Raising a lower bound for paired electrons, a few operators at a time: two Si–H σ bonds and two Si–Si σ bonds of trisilane

Trisilane (H₈Si₃, SMILES [SiH3][SiH2][SiH3], with its heavy atoms numbered from the left). Bond lengths in Å: Si1–Si2, Si2–Si3 2.31; Si1–H4, Si1–H5 1.47. We keep 8 electrons in 8 localized RHF/cc-pVDZ orbitals, and freeze the other 42. Filled in the mean field: 1 = σ(Si1–H4), 2 = σ(Si1–H5), 3 = σ(Si1–Si2), 4 = σ(Si2–Si3). Empty: 5 = σ*(Si1–Si2), 6 = σ*(Si2–Si3), 7 = σ*(Si1–H4), 8 = σ*(Si1–H5).

We keep only the states in which every orbital is empty or holds a pair (seniority zero), so that each orbital is a pseudospin. Let b_p remove the pair from orbital p, and n_p = b_p†b_p. Operators on different orbitals commute, b_p b_p = 0 and b_p b_p† = 1 − n_p. Then H = Σ ε_p n_p + Σ_(p<q) [V_pq n_p n_q + K_pq (b_p†b_q + b_q†b_p)], where ε is the energy of a pair, V the repulsion of two pairs and K the exchange integral. It is defined by these rounded values, in millihartree, and any others are zero.
ε1 = −4438, ε2 = −4438, ε3 = −4710, ε4 = −3854, ε5 = −3578, ε6 = −2715, ε7 = −3372, ε8 = −3372
V12 = 1077, V13 = 1051, V14 = 623, V15 = 1030, V16 = 598, V17 = 1725, V18 = 1167, V23 = 1051, V24 = 623, V25 = 1030, V26 = 598, V27 = 1167, V28 = 1725, V34 = 1033, V35 = 1399, V36 = 997, V37 = 1122, V38 = 1122, V45 = 997, V46 = 1399, V47 = 641, V48 = 641, V56 = 950, V57 = 1075, V58 = 1075, V67 = 624, V68 = 624, V78 = 1220
K12 = 6, K13 = 7, K15 = 13, K17 = 112, K18 = 16, K23 = 7, K25 = 13, K27 = 16, K28 = 112, K34 = 9, K35 = 73, K36 = 13, K37 = 16, K38 = 16, K45 = 13, K46 = 73, K47 = 1, K48 = 1, K56 = 13, K57 = 17, K58 = 17, K67 = 1, K68 = 1, K78 = 21

E₀ is the lowest energy of this H for 4 pairs. Leaving out states can only raise the energy, so a lower bound for this H is not one for the whole active space. ⟨H⟩ is linear in the moments, the expectation values of normal-ordered products. As H is real, we can take the state to be real, so that a product and its adjoint have the same moment. Minimizing ⟨H⟩ over all values of the moments that meet a chosen set of necessary conditions is a semidefinite program, and gives a lower bound (the moment or sum-of-squares hierarchy, or bootstrap).

The conditions that we impose are:
- Products of occupations have the moments of some probability distribution over determinants with 4 pairs. Any other moment has the box bounds ±0.5.
- The square O†O has ⟨O†O⟩ ≥ 0 for every real combination O of the operators in a chosen basis, so that their moment matrix ⟨A†B⟩ is positive semidefinite. The basis can hold products of b, b† and n on up to two orbitals. The matrix has a block for each change in the number of pairs: b (with nb), b† (with nb†), b†b (with 1, n and nn), bb and b†b†. A moment enters the program when it first appears in H or in a condition, so a larger basis can bring new unknowns. So we test a candidate on the known part of its matrix, leaving out the operators whose products with it are new moments.

This H is small enough to diagonalize, so we do that first. To make a trial state, we take the main kets of the exact lowest state, and optimize and round their amplitudes. This trial state, which we don't normalize, gives an upper bound. Its kets list the orbitals that hold a pair.
ψ = 500|1 2 3 4⟩ − 45|2 3 4 7⟩ − 45|1 3 4 8⟩ − 34|1 2 4 5⟩ − 34|1 2 3 6⟩ − 4|1 2 3 5⟩ − 4|1 2 4 6⟩ − 4|1 2 4 7⟩ − 4|1 3 4 7⟩ − 4|1 2 4 8⟩ − 4|2 3 4 8⟩ + 4|3 4 7 8⟩ + 3|2 4 5 7⟩ + 3|2 3 6 7⟩ + 3|1 4 5 8⟩ + 3|1 3 6 8⟩
Its energy is U ≈ −12012.604, and its correlation energy, counted from its first ket, is 31. The orbitals hold 1.98, 1.98, 1.99, 1.99, 0.01, 0.01, 0.02 and 0.02 electrons. By the gap we mean U minus the lower bound, and by a gain or loss a rise or fall of the lower bound. We also use E₀ to judge our progress and decide when to stop.

We start with these operators in the basis:
Block b: b1, b2, b3, b4, b5, b6, b7, b8
Block b†: b1†, b2†, b3†, b4†, b5†, b6†, b7†, b8†
The bound is then −12013.737.

At each step we look for single operators or small groups that would rule out the current minimizer, and shortlist them, mainly by cheap estimates that use ψ. We try each candidate by solving again, and keep the one that raises the bound most per operator. Those that we show or work through are picked afterwards: the winner, and a sample that favours large gains and violations. Choices are made before rounding, and ties or very near ties are broken arbitrarily. Gains, losses and computed bounds follow from the rounded gaps, so a very small gain or loss shows as zero. Moments, matrix entries, weights and other diagnostics are each rounded from unrounded values, so they can disagree in the last digits, or show as zero when small. Numbers are computed in floating point unless they are called proved. Proved bounds are rounded outwards, and the windows between them come from the printed numbers, as do percentages. By the minimizer we mean the optimal moments, taken near their analytic centre if they aren't unique.

Step 1. The gap is 1.133. We try 24 candidates, and show 4.
The off-diagonal moments that lower the minimizer's energy most, relative to ψ, are ⟨b3†b5⟩ = −0.071 (−0.067 in ψ; coefficient 146 in ⟨H⟩, counting every term with this moment), ⟨b1†b5⟩ = −0.011 (0.000 in ψ; coefficient 26 in ⟨H⟩) and ⟨b2†b5⟩ = −0.011 (0.000 in ψ; coefficient 26 in ⟨H⟩).
Gains from some candidates: n1, b1†b2 and n1n2 → 0.073; n7b5 → 0.017; n8b5 → 0.017; n1b2† and n2b1† → 0.073.
A larger group can help where its members can't. So when progress is slow, we may also add many of a block's operators at once, and repeatedly drop those that the certificate needs least. Of the groups along the way that are small enough for one step (never over 14) and keep over 15% of the gain that the pruning starts with, we take the one that gains most per operator. Blocks that lack fewer than four operators are left out. A dash means that the operators added gain too little to be worth pruning, or that pruning left no such group. In blocks b†b, b and b† the pruning starts from only 40 of the missing operators.
block | missing operators | gain from all | group left by pruning | its gain | per operator
b†b | 93 | 0.909 | – | – | –
b | 56 | 0.909 | n1b5, n2b5, n7b5, n8b5 | 0.244 | 0.061
b† | 56 | 0.909 | n2b7†, n2b8†, n7b8†, n8b7† | 0.273 | 0.068
bb | 28 | 0.000 | – | – | –
b†b† | 28 | 0.000 | – | – | –
We keep n2b7†, n2b8†, n7b8† and n8b7†.

The dual solution is a certificate: it writes ⟨H⟩ as the bound plus nonnegative terms, such as weighted squares. A term's slack is its value in ψ, so the slacks add up to the gap and show where the bound, or ψ, falls short. In a tight certificate, an operator's square can therefore have a large weight only if the operator nearly annihilates ψ. A certificate's split into squares isn't unique, so squares that we quote in different places can come from different splits. If a square averages to −v at the minimizer, forcing it up to zero should raise the bound by about kv²/2, where k is its stiffness. A new operator often gains more than that, since it allows other squares too. One extra solve gives the stiffness of every square: 1/k = gᵀ(∇²Φ)⁻¹g, where g is the gradient of that average with respect to the independent moments, and Φ = −μ Σ log det is the interior-point solver's barrier, summed over the blocks and scalar inequalities, at the central path's point with μ = gap/200.

Step 2. The gap is 0.860. We try 30 candidates, and show 9.
Slack in each block or other part of the certificate, leaving out any that rounds to zero: determinants 0.34, b 0.39, b† 0.13.
Terms with most slack, taking at most one from each block: the square of b5 − 0.13 b8 + 0.09 b6 − 0.08 b7 + … with weight 901 has 0.30; 52⟨n1n2n4n5⟩ has 0.23; the square of n8b7† − 0.88 b8† + 0.88 n2b8† − 0.8 b7† + … with weight 420 has 0.11.
The minimizer has ⟨n1n3⟩ = 0.992 (0.987 in ψ). For A = n1b3† and B = b1†,
⟨A†A⟩ = ⟨n1⟩ − ⟨n1n3⟩ = 0.00004
⟨A†B⟩ = ⟨b1†b3⟩ = 0.0018, ⟨B†B⟩ = 1 − ⟨n1⟩ = 0.008
So O = A − 0.2B has ⟨O†O⟩ = −0.00036, against 0.0047 in ψ.
Adding n1b3† would bring in 10 new moments, and give the enlarged matrix the lowest eigenvalue −0.00035, whose eigenvector's square has stiffness 47000, which suggests a gain of 0.003. It gains 0.008.
Other candidates:
add | lowest eigenvector of the enlarged matrix | eigenvalue −v | eigenvector's square in ψ | k | kv²/2 | gain
b8†b1, b8†b7 | b8†b7 + 0.09 b8†b1 | −0.0054 | 0.00013 | 21000 | 0.31 | 0.214
n2b7 | 0.8 n2b7 + 0.5 b7 − 0.3 b5 + 0.1 b1 + … | −0.010 | 0.0001 | 190 | 0.010 | 0.223
n7b8 | 0.8 b8 − 0.5 n7b8 + 0.08 b2 + … | −0.0034 | 0.00004 | 5400 | 0.031 | 0.227
n8b7 | 0.7 b7 − 0.6 n8b7 − 0.5 b5 + 0.06 b1 + … | −0.0045 | 0.00011 | 100 | 0.001 | 0.227
n2b1† | 0.9 n2b1† + 0.5 b1† + 0.06 n2b7† + 0.06 b7† + … | −0.0088 | 0.00004 | 8000 | 0.31 | 0.225
n8b1† | 0.8 b1† − 0.5 n8b1† + 0.08 b7† + … | −0.0033 | 0.00001 | 54000 | 0.29 | 0.214
n2b3† | 0.7 n2b3† − 0.7 b2† + 0.1 b3† − 0.03 b8† + … | −0.00095 | 0.0034 | 83000 | 0.037 | 0.097
b1b2, b2b7 | b2b7 + 0.09 b1b2 | −0.0054 | 0.00006 | 21000 | 0.31 | 0.215
We keep n7b8. The new certificate has n7b8 in the square of b7 − 0.33 b8 + 0.18 n7b8 + 0.09 b1 + …, with weight 619.

Step 3. The gap is 0.633. We try 28 candidates, and show 9.
Terms with most slack: the square of b1† + 0.94 b2† + 0.39 b4† + 0.34 b3† + … with weight 238 has 0.15; the square of b5 + 0.09 b6 + 0.09 b7 + 0.07 b3 + … with weight 447 has 0.14.
(a) The minimizer has ⟨n8b5†b7⟩ = −0.011 (0.000 in ψ; coefficient 0 in ⟨H⟩). For A = n7b5† and B = n8b7†,
⟨A†A⟩ = ⟨n7⟩ − ⟨n5n7⟩ = 0.005
⟨A†B⟩ = ⟨n8b5†b7⟩ = −0.0110, ⟨B†B⟩ = ⟨n8⟩ − ⟨n7n8⟩ = 0.008
So O = A + 0.9B has ⟨O†O⟩ = −0.0083, against 0.015 in ψ.
Adding n7b5† would bring in 6 new moments, and give eigenvalue −0.0054 and stiffness 12, so we expect less than 0.001. It gains 0.000. The new minimizer satisfies this square mainly by moving ⟨n8b5†b7⟩ from −0.0110 to −0.0078.
(b) The minimizer has ⟨n2b5†b8⟩ = 0.0029 (0.0005 in ψ; coefficient 0 in ⟨H⟩), ⟨n5⟩ = 0.005 and ⟨n2n8⟩ = 0. For O = n2b8 − 0.4 b5,
⟨O†O⟩ = ⟨n2n8⟩ + 0.16⟨n5⟩ − 0.8⟨n2b5†b8⟩ = 0.00000 + 0.00080 − 0.00232 = −0.00152, against 0.00044 in ψ.
Adding n2b8 would give eigenvalue −0.0022 and stiffness 1200, so we expect 0.003. It gains 0.091.
(c) The minimizer has ⟨n5n6⟩ = 0.0049 (0.000 in ψ), ⟨n5⟩ = 0.0053, ⟨n6⟩ = 0.0049 and ⟨b5†b6⟩ = 0.0015. For O = n6b5† − 0.9 n5b6†,
⟨O†O⟩ = [⟨n6⟩ − ⟨n5n6⟩] + 0.81[⟨n5⟩ − ⟨n5n6⟩] − 1.8⟨b5†b6⟩ = 0.0000 + 0.0003 − 0.0027 = −0.0024, against 0.0065 in ψ.
Adding n5b6† and n6b5† would bring in 20 new moments, and give eigenvalue −0.0013 and stiffness 3900, so we expect 0.003. They gain 0.004, though neither helps alone.
Gains from other candidates: b2†b5 and b2†b7 → 0.001; n2b5 → 0.008; n2b7 → 0.007; n8b7 → 0.003; n2b5† → 0.000; n8b5† → 0.000.
We keep n2b8. The new certificate has n2b8 in the square of n2b8 − 0.28 b8 + …, with weight 2147.

Step 4. The gap is 0.542. We try 37 candidates, and show 6.
Gains from some candidates: the constant, n3 and b4†b3 → 0.001; n1b8 → 0.009; n5b6 → 0.002; n7b1† → 0.009; n3b4† and n4b3† → 0.004; b1†b7† and b7†b8† → 0.009.
We again add many operators at once and prune them. In blocks b†b, b and b† the pruning starts from only 40 of the missing operators.
block | missing operators | gain from all | group left by pruning | its gain | per operator
b†b | 93 | 0.318 | – | – | –
b | 54 | 0.318 | n2b4, n2b5, n2b6, n3b5, n3b6, n3b7, n5b6, n5b7, n7b6, n8b4, n8b6, n8b7 | 0.091 | 0.0076
b† | 52 | 0.318 | n2b5†, n3b5†, n3b7†, n5b7†, n7b5†, n8b5† | 0.065 | 0.011
bb | 28 | 0.004 | – | – | –
b†b† | 28 | 0.010 | – | – | –
We keep n2b5†, n3b5†, n3b7†, n5b7†, n7b5† and n8b5†.

Step 5. The gap is 0.477. We try 29 candidates, and show 9.
The minimizer has ⟨n5n8⟩ = 0.004 (0.000 in ψ). For A = b8†b5 and B = b8†b3,
⟨A†A⟩ = ⟨n5⟩ − ⟨n5n8⟩ = 0.0011
⟨A†B⟩ = ⟨b3†b5⟩ − ⟨n8b3†b5⟩ = −0.069, ⟨B†B⟩ = ⟨n3⟩ − ⟨n3n8⟩ = 0.99
So O = A + 0.07B has ⟨O†O⟩ = −0.0037, against 0.00009 in ψ.
Adding b8†b3 and b8†b5 would give eigenvalue −0.0037 and stiffness 8300, so we expect 0.057. They gain 0.035.
Other candidates:
add | eigenvector | −v | in ψ | k | kv²/2 | gain
n2b5 | 0.8 n2b5 − 0.6 b6 + 0.2 b5 + 0.06 b3 + … | −0.016 | 0.0001 | 3.4 | <0.001 | 0.041
n2b7 | 0.7 b6 + 0.7 n2b7 + 0.06 b1 + 0.05 b4 + … | −0.014 | 0.0001 | 2.0 | <0.001 | 0.019
n3b5 | 0.7 n3b5 − 0.7 b6 − 0.08 n2b8 − 0.06 b8 + … | −0.0026 | 0.00008 | 530 | 0.002 | 0.052
n5b1† | 0.8 b1† − 0.5 n5b1† + 0.07 b7† − 0.04 n5b7† + … | −0.00062 | 0.000053 | 23000 | 0.004 | 0.002
n2b3† | 0.9 n2b3† + 0.5 b3† + 0.05 n2b5† + 0.03 n3b5† + … | −0.0061 | 0.00018 | 3200 | 0.060 | 0.037
n8b3† | 0.8 b3† − 0.5 n8b3† − 0.03 n8b5† + 0.03 n3b5† + … | −0.0023 | 0.00007 | 22000 | 0.058 | 0.037
n5b6† | 0.8 n5b6† + 0.5 n8b5† − 0.2 n2b5† + 0.2 n5b7† + … | −0.018 | 0.0079 | 1.7 | <0.001 | 0.000
b2b3, b2b5 | b2b5 + 0.07 b2b3 | −0.0037 | 0.00009 | 8400 | 0.057 | 0.036
We keep n3b5.

Step 6. The gap is 0.425. We try 29 candidates, and show 9.
Slack by part: determinants 0.095, b 0.061, b† 0.269.
Terms with most slack: the square of b8† − n2b8† − 0.57 b7† + 0.35 n2b7† + … with weight 593 has 0.08; 13⟨n1n2n4n5⟩ has 0.06; the square of n3b5 + 0.18 n2b8 − 0.08 b5 + 0.07 b7 + … with weight 538 has 0.043.
The minimizer has ⟨n7b5†b6⟩ = −0.031 (0.000 in ψ; coefficient 0 in ⟨H⟩), ⟨n6⟩ = 0.005 and ⟨n5n7⟩ = 0.002. For O = b6 + n7b5,
⟨O†O⟩ = ⟨n6⟩ + ⟨n5n7⟩ + 2⟨n7b5†b6⟩ = 0.005 + 0.002 − 0.062 = −0.055, against 0.0047 in ψ.
Adding n7b5 would give eigenvalue −0.030 and stiffness 0.79, so we expect less than 0.001. It gains 0.017.
Other candidates:
add | eigenvector | −v | in ψ | k | kv²/2 | gain
b5†b3, n2n5 | n2n5 + 0.07 b5†b3 | −0.0027 | 0.00012 | 8300 | 0.030 | 0.023
n2b5 | 0.7 n2b5 + 0.7 b6 + 0.1 b5 + 0.07 b3 + … | −0.016 | 0.0001 | 1.8 | <0.001 | 0.042
n2b6 | 0.7 n2b6 + 0.6 b5 − 0.4 b7 − 0.1 b6 + … | −0.014 | 0.0048 | 1.0 | <0.001 | 0.000
n3b7 | 0.8 n3b7 + 0.5 b7 + 0.2 b8 + 0.1 b6 + … | −0.0035 | 0.00004 | 1400 | 0.009 | 0.033
n5b1† | 0.8 b1† − 0.5 n5b1† + 0.07 b7† − 0.03 n5b7† + … | −0.0012 | 0.00005 | 24000 | 0.017 | 0.011
n5b6† | 0.7 n5b6† + 0.6 n7b5† − 0.3 n8b5† + 0.2 n2b5† + … | −0.034 | 0.0077 | 0.77 | <0.001 | 0.006
n8b6† | 0.7 n8b6† − 0.7 n8b5† + 0.2 n8b7† + … | −0.010 | 0.0084 | 1.3 | <0.001 | 0.000
b2b3, b2b5 | b2b5 + 0.07 b2b3 | −0.0027 | 0.00009 | 8400 | 0.031 | 0.023
We keep n2b5. To see why n2b5 and b3 go together, note that n2b5|1 2 4 5⟩ = b3|1 2 3 4⟩. These kets have amplitudes −34 and 500 in ψ, so they cancel in n2b5 + 0.068 b3. Its square averages to 0.00012 in ψ, against 0.0046 for n2b5 alone. The new certificate has n2b5 in the square of n3b5 + 0.33 n2b5 − 0.23 n2b8 + 0.014 b3 + …, with weight 568.

Step 7. The gap is 0.383. We try 29 candidates, and show 11.
(a) The minimizer has ⟨n7b5†b6⟩ = 0.015 (0.000 in ψ; coefficient 0 in ⟨H⟩), ⟨n5⟩ = 0.005, ⟨n7⟩ = 0.008, ⟨n5n6⟩ = 0.005 and ⟨n5n7⟩ = 0.003. For O = n5b6† − 0.9 n7b5†,
⟨O†O⟩ = [⟨n5⟩ − ⟨n5n6⟩] + 0.81[⟨n7⟩ − ⟨n5n7⟩] − 1.8⟨n7b5†b6⟩ = 0.000 + 0.004 − 0.027 = −0.023, against 0.011 in ψ.
Adding n5b6† would bring in 10 new moments, and give eigenvalue −0.013 and stiffness 0.85, so we expect less than 0.001. It gains 0.005.
(b) The minimizer has ⟨n1n5⟩ = 0.0018 (0.0046 in ψ), ⟨n1⟩ = 0.9920, ⟨n5⟩ = 0.0050, ⟨b1†b7⟩ = −0.088 and ⟨n5b1†b7⟩ = 0.000. For O = b1† − 0.6 n5b1† + 0.1 b7†,
⟨O†O⟩ = [1 − ⟨n1⟩] + 0.36[⟨n5⟩ − ⟨n1n5⟩] + 0.01[1 − ⟨n7⟩] − 1.2[⟨n5⟩ − ⟨n1n5⟩] + 0.2⟨b1†b7⟩ − 0.12⟨n5b1†b7⟩ = 0.0080 + 0.0012 + 0.0099 − 0.0038 − 0.0176 + 0.0000 = −0.0023, against 0.00018 in ψ.
Adding n5b1† would bring in 10 new moments, and give eigenvalue −0.0019 and stiffness 54000, so we expect 0.10. It gains 0.046.
(c) The minimizer has ⟨n6⟩ = 0.005. For O = n7b5 − 0.9 b6,
⟨O†O⟩ = ⟨n5n7⟩ + 0.81⟨n6⟩ − 1.8⟨n7b5†b6⟩ = 0.003 + 0.004 − 0.027 = −0.020, against 0.0038 in ψ.
Adding n7b5 would give eigenvalue −0.014 and stiffness 1.0, so we expect less than 0.001. It gains 0.051.
Gains from other candidates: b5†b1 and b5†b7 → 0.045; n3b6 → 0.007; n3b7 → 0.047; n8b5 → 0.007; n3b1† → 0.047; n7b3† → 0.043; n6b5† and n7b6† → 0.000; b1†b5† and b5†b7† → 0.046.
We keep n7b5.

With 15 operators added, the bound is −12012.936 and the gap is 0.332. We stop here, because little is left to gain in this way.

Gains from completing one block: b†b → 0.108; b → 0.108; b† → 0.108; bb → 0.016; b†b† → 0.039.
Putting every allowed operator into the basis would leave a gap of 0.224.

To see which of the first 6 choices still matter, we take each out of the final basis in turn:
operators | gain when added | loss if removed now
n2b7†, n2b8†, n7b8†, n8b7† | 0.273 | 0.291
n7b8 | 0.227 | 0.097
n2b8 | 0.091 | 0.034
n2b5†, n3b5†, n3b7†, n5b7†, n7b5†, n8b5† | 0.065 | 0.178
n3b5 | 0.052 | 0.079
n2b5 | 0.042 | 0.076

The sum-of-squares certificate for the conditions that we chose, rounded to rational numbers and verified in exact arithmetic, proves E₀ ≥ −12012.936. These are some of its main squares:
weight | operator | slack
965 | b2† + 0.12 n2b8† − 0.03 b8† + … | 0.054
827 | b7 + 0.12 n7b5 + 0.11 n7b8 + 0.09 b1 + … | 0.006
702 | b3† + 0.14 n3b5† − 0.06 b5† + … | 0.021
690 | b6 + 0.07 b4 + … | 0.019
428 | b1† + 0.09 b7† + 0.04 b8† + 0.03 b5† + … | 0.025
23 | b8† − n2b8† − 0.1 b5† + 0.09 n2b5† + … | 0.001
Note that b2†|1 3 4 8⟩ = n2b8†|1 2 3 4⟩. These kets have amplitudes −45 and 500 in ψ, so they cancel in b2† + 0.09 n2b8†. Its square averages to 0.000064 in ψ, against 0.0081 for b2† alone.
Note that b7|2 3 4 7⟩ = b1|1 2 3 4⟩. These kets have amplitudes −45 and 500 in ψ, so they cancel in b7 + 0.09 b1. Its square averages to 0.00013 in ψ, against 0.0082 for b7 alone.
Note that b3†|1 2 4 5⟩ = n3b5†|1 2 3 4⟩. These kets have amplitudes −34 and 500 in ψ, so they cancel in b3† + 0.068 n3b5†. Its square averages to 0.00021 in ψ, against 0.0048 for b3† alone.

With the trial state, we have proved −12012.936 ≤ E₀ ≤ −12012.603, a window of 0.333, or 1.1% of ψ's correlation energy. Our earlier diagonalization gave E₀ ≈ −12012.828, so the lower bound is off by 0.108 and the upper by 0.225.